Ground-state bootstrap of a Fermi–Pasta–Ulam–Tsingou chain with fixed ends

On the whole of ℝ², with ħ = 1, H = ½(p_x² + p_y²) + V and
  V = −0.5[x² + (y − x)² + y²] + 0.25[x³ + (y − x)³ − y³] + 0.1[x⁴ + (y − x)⁴ + y⁴].
Bound the ground energy E₀ on both sides.

Bounds, including derived ones, are rounded outwards (lower ones down, upper ones up). Widths, growth factors and percentages come from the printed numbers, and keep two significant digits.

Expanded, V = 0.2x⁴ − 0.4x³y + 0.6x²y² − 0.4xy³ + 0.2y⁴ + 0.75x²y − 0.75xy² − x² + xy − y². The ground state is invariant under (x, y) → (−y, −x). The partial derivatives of V are
  V_x = 0.8x³ − 1.2x²y + 1.2xy² − 0.4y³ + 1.5xy − 0.75y² − 2x + y
  V_y = −0.4x³ + 1.2x²y − 1.2xy² + 0.8y³ + 0.75x² − 1.5xy + x − 2y
Stationarity, ⟨[H, O]⟩ = 0, gives
  O = xp_x: ⟨p_x²⟩ = 0.8⟨x⁴⟩ − 1.2⟨x³y⟩ + 1.2⟨x²y²⟩ − 0.4⟨xy³⟩ + 1.5⟨x²y⟩ − 0.75⟨xy²⟩ − 2⟨x²⟩ + ⟨xy⟩
  O = p_x: 0.8⟨x³⟩ − 1.2⟨x²y⟩ + 1.2⟨xy²⟩ − 0.4⟨y³⟩ + 1.5⟨xy⟩ − 0.75⟨y²⟩ − 2⟨x⟩ + ⟨y⟩ = 0
So E₀ = ⟨ε⟩, with ε = 0.6x⁴ − 1.2x³y + 1.8x²y² − 1.2xy³ + 0.6y⁴ + 1.875x²y − 1.875xy² − 2x² + 2xy − 2y².

Every state has ⟨O†O⟩ ≥ 0, and the ground state also has ⟨O†[H, O]⟩ ≥ 0, as O cannot lower its energy. For O = ∂_x + W, with a polynomial W, these are ⟨P⟩ ≥ 0 and ⟨N⟩ ≥ 0, where
  P = xV_x + W² − W_x, N = ½V_xx − 2WV_x + 0.5|∇W|², and likewise in the other variables.

From below:
  O = ∂_x − 0.4 + 0.8x − 0.2y + 0.2x² + 0.3xy − 0.2y²: P₁ = 0.84x⁴ − 1.08x³y + 1.21x²y² − 0.52xy³ + 0.04y⁴ + 0.32x³ + 1.9x²y − 1.19xy² + 0.08y³ − 1.52x² + 0.44xy + 0.2y² − 1.04x − 0.14y − 0.64
  O = ∂_y + 0.4 − 0.2x + 0.8y + 0.2x² − 0.3xy − 0.2y²: P₂ = 0.04x⁴ − 0.52x³y + 1.21x²y² − 1.08xy³ + 0.84y⁴ − 0.08x³ + 1.19x²y − 1.9xy² − 0.32y³ + 0.2x² + 0.44xy − 1.52y² + 0.14x + 1.04y − 0.64
  ε − 0.5P₁ − 0.5P₂ = 0.16x⁴ − 0.4x³y + 0.59x²y² − 0.4xy³ + 0.16y⁴ − 0.12x³ + 0.33x²y − 0.33xy² + 0.12y³ − 1.34x² + 1.56xy − 1.34y² + 0.45x − 0.45y + 0.64
This equals −2.6 + vᵀGv, where the positive pivots of G's Gaussian elimination show that it is a sum of squares:
  v = (y², xy, x², y, x, 1), G = [0.16, −0.2, 0.1573, 0.06, −0.06296, −0.6985; −0.2, 0.2754, −0.2, −0.10204, 0.102, 0.8329; 0.1573, −0.2, 0.16, 0.063, −0.06, −0.6985; 0.06, −0.10204, 0.063, 0.057, −0.0529, −0.225; −0.06296, 0.102, −0.06, −0.0529, 0.057, 0.225; −0.6985, 0.8329, −0.6985, −0.225, 0.225, 3.24], pivots ≈ 0.16, 0.025, 0.0049, 0.0057, 0.0015, 0.063
Hence E₀ ≥ −2.6.

From above:
  O = ∂_x + 1.5x: N₃ = −2.4x⁴ + 3.6x³y − 3.6x²y² + 1.2xy³ − 4.5x²y + 2.25xy² + 7.2x² − 4.2xy + 0.6y² + 0.75y + 0.125
  O = ∂_y + 1.5y: N₄ = 1.2x³y − 3.6x²y² + 3.6xy³ − 2.4y⁴ − 2.25x²y + 4.5xy² + 0.6x² − 4.2xy + 7.2y² − 0.75x + 0.125
  −ε − 0.3N₃ − 0.3N₄ − 0.1V_x + 0.1V_y = 0.12x⁴ − 0.24x³y + 0.36x²y² − 0.24xy³ + 0.12y⁴ − 0.12x³ + 0.39x²y − 0.39xy² + 0.12y³ − 0.265x² + 0.22xy − 0.265y² + 0.525x − 0.525y − 0.075
This equals −0.7 + vᵀGv:
  v = (y², xy, x², y, x, 1), G = [0.12, −0.12, 0.076, 0.06, −0.1, −0.22; −0.12, 0.208, −0.12, −0.095, 0.092, 0.23; 0.076, −0.12, 0.12, 0.103, −0.06, −0.22; 0.06, −0.095, 0.103, 0.175, −0.12, −0.2625; −0.1, 0.092, −0.06, −0.12, 0.175, 0.2625; −0.22, 0.23, −0.22, −0.2625, 0.2625, 0.625], pivots ≈ 0.12, 0.088, 0.050, 0.086, 0.030, 0.031
Hence E₀ ≤ 0.7.

Give weight 1 to x and y and weight 2 to each momentum. Both conditions, for all O up to a total weight, and stationarity, for products of two such O, form a semidefinite program in the moments. Its least and greatest ⟨H⟩ bound E₀, and its duals are checked exactly. The width between the bounds is relative to the zero-point energy, E₀ − min V ≈ 2.10.

constraints | free moments | lower | upper | width | seconds
⟨V⟩ with position moments only | 8 | −3.2292 | none | — | 0.02
weight 2, without ⟨O†[H, O]⟩ ≥ 0 | 7 | −2.45 | none | — | 0.02
weight 2 (8 operators) | 9 | −2.45 | −0.03 | 1.2 | 0.04
weight 3 (16 operators) | 19 | −1.35 | −0.36 | 0.47 | 0.08
weight 4 (30 operators) | 29 | −1.145 | −0.78 | 0.17 | 0.2
weight 5 (50 operators) | 47 | −1.13166 | −1.045 | 0.041 | 0.8
weight 6 (80 operators) | 64 | −1.130816 | −1.092 | 0.018 | 3
weight 7 (120 operators) | 92 | −1.13078399 | −1.13052 | 1.3×10⁻⁴ | 12
weight 8 (175 operators) | 118 | −1.13078307 | −1.13078285 | 1.0×10⁻⁷ | 50

Trial states give E₀ ≤ −1.051 (Hartree product) and E₀ ≤ −1.13078305 (44 oscillator states a variable). The bootstrap's upper bound passes the first at weight 6.

With constraints left out at weight 6, each bound's distance from the opposite end of the best interval, [−1.13078307, −1.13078305], grows by the factor in brackets:

restriction | lower | upper
momenta appear in no product | −1.46 (×10000) | −0.27 (×22)
no O above weight 2 mixes variables | −1.25 (×3600) | −0.86 (×7.0)
⟨O†O⟩ only without momenta | −1.13103 (×7.5) | −1.061 (×1.8)
⟨O†[H, O]⟩ ≥ 0 only to weight 5, stationarity kept | −1.13158 (×24) | −1.046 (×2.2)
⟨O†O⟩ only to weight 5 | −1.13090 (×3.5) | −1.061 (×1.8)

The same constraints bound other means. The further columns are uncertified.

mean of | certified at weight 6 | a loose optimum at weight 2, without ⟨O†[H, O]⟩ ≥ 0 | Hartree product state
x | [0.03, 0.60] | 0.10 | 0.98
x² | [1.86, 2.62] | 2.99 | 1.39
xy | [−0.1, 1.3] | 1.19 | −1.01
x⁴ | [6.7, 12.5] | 13.77 | 3.21
p_x² | [0.818, 0.905] | 0.41 | 0.89

The covariance of x and y is in [−0.1, 1.7], which leaves its sign open. The variance of x is at least 1.5, so the dipole sum rule makes its polarizability at least 4 × 1.5² ≥ 9.000. A Gaussian with variances 0.25 and 0.25, centred at (1.1, −1.1), gives E₀ ≤ −0.976, above the best upper bound by 7.4% of the zero-point energy.